Lower bounds from smaller clusters, for charges (+4, −1, −1, −2) of masses (10, 5, 5, 1)

Four point charges move in continuous three-dimensional space, with H = Σ pᵢ²/2mᵢ + Σᵢ<ⱼ qᵢqⱼ/rᵢⱼ and ħ = 1. Particles 1 to 4 have charges +4, −1, −1, −2 and masses 10, 5, 5, 1. E is the bottom of the spectrum, at zero total momentum, with identical particles symmetric in space. Labels such as 12 name groups of particles. Bound E by splitting H.

Bounds are rounded outwards (lower ones down, upper ones up). Gaps, and percentages of them, come from the printed numbers.

If H is split into pieces, E is at least the sum of their ground energies. An attraction −g/r with kinetic energy νk²/2, where the momentum k is conjugate to the separation, has the ground energy −g²/(2ν). An isolated pair has ν = 1/mᵢ + 1/mⱼ:
attracting pairs | g | ν | energy alone
12, 13 | 4 | 0.3 | −80/3
14 | 8 | 1.1 | −29.09

Drop the repulsions (23, 24, 34) and divide each particle's kinetic energy equally among its attractions. Rounded down, the pairs get ν₁₂ = ν₁₃ = 7/30; ν₁₄ = 31/30, so E ≥ −½[2 × 16/(7/30) + 64/(31/30)] ≥ −99.54. Better, particle 1 gives 0.5 to 12 and 0.5 to 13. Then ν₁₂ = ν₁₃ = 0.25; ν₁₄ = 1, and E ≥ −½[2 × 16/0.25 + 64/1] = −96.00.

At zero total momentum p₁ can be eliminated, and any combination Σcₙpₙ with cⱼ − cᵢ = 1 (and c₁ = 0) is conjugate to the separation of i and j. A semidefinite program picks
k₁₂ = p₂ + 0.169p₃ + 0.154p₄, ν₁₂ = 0.289
k₁₃ = 0.169p₂ + p₃ + 0.154p₄, ν₁₃ = 0.289
k₁₄ = 0.044p₂ + 0.044p₃ + p₄, ν₁₄ = 1.086
To three decimals, Σνk² is 0.299p₂² + 0.299p₃² + 1.1p₄² + 0.2p₂·p₃ + 0.2p₂·p₄ + 0.2p₃·p₄, and twice the kinetic energy is 0.3p₂² + 0.3p₃² + 1.1p₄² + 0.2p₂·p₃ + 0.2p₂·p₄ + 0.2p₃·p₄. Unrounded, the latter minus the former is positive semidefinite. So E ≥ −½[2 × 16/0.289 + 64/1.086] ≥ −84.83.

A triple can also keep part of a repulsion. Each takes a positive part of the kinetic form, which fixes its three ν (rounded here, with their shares of the isolated values; the rest of each is spent in triples that lack that pair). Its energy is at least inf (hφ)/φ for its Hamiltonian h and any φ > 0 (Barta). Here log φ is a polynomial of 255 terms in compactified distances, and Bernstein expansions verify the infimum. With optimized shares:
123: potential −2.08/r₁₂ − 2.08/r₁₃ + 1/r₂₃, with ν₁₂ = 0.1527 (51%), ν₁₃ = 0.1527 (51%), ν₂₃ = 0.1662 (42%). Its pair 12 alone would have −14.17, and the triple is above −21.094.
124 (and likewise 134): potential −1.92/r₁₂ − 4/r₁₄ + 2/r₂₄, with ν₁₂ = 0.1457 (49%), ν₁₄ = 0.5494 (50%), ν₂₄ = 0.5430 (45%). Its pair 14 alone would have −14.56, and the triple is above −17.564.
So E ≥ −21.094 − 2 × 17.564 ≥ −56.23.

From above, 200 correlated Gaussians give E ≤ −55.60, in ball arithmetic. Relative to that energy:
pieces | E ≥ | gap | seconds
pairs, equal shares | −99.54 | 79% | –
pairs, tuned shares | −96.00 | 73% | –
pairs, mixed momenta | −84.83 | 53% | 0.02
triples | −56.23 | 1.1% | 29
Thus −56.23 ≤ E ≤ −55.60, from the row for triples. Triples close 98% of the gap that pairs leave.

The rest is uncertified. The triples' own trial energies add up to −56.04, so up to about 30% of their gap comes from bounding them, and the rest from the splitting. With the repulsions dropped, the best triples would give about −84.4. In the Gaussian state the repulsion is 7.45 (23) and 16.1 (24, 34), or 81% of the pairs' gap of 29.23. Each triple's mean in that state exceeds its bound. The last column is the loss, relative to |E|, of the best splitting without that triple and its copies.
triple | mean | excess, over all copies | loss without it
123 | −20.900 | 0.194 | 15%
124 (×2) | −17.355 | 0.418 | 35%

The relaxations' optimal ⟨1/r⟩, beside the Gaussian state's:
pairs | coupling | pairs' optimum | triples' optimum | Gaussians
12, 13 | −4 | 13.8 | 12 | 11.9
14 | −8 | 7.37 | 5.0 | 4.96
23 | +1 | dropped | 7.2 | 7.45
24, 34 | +2 | dropped | 3.9 | 4.03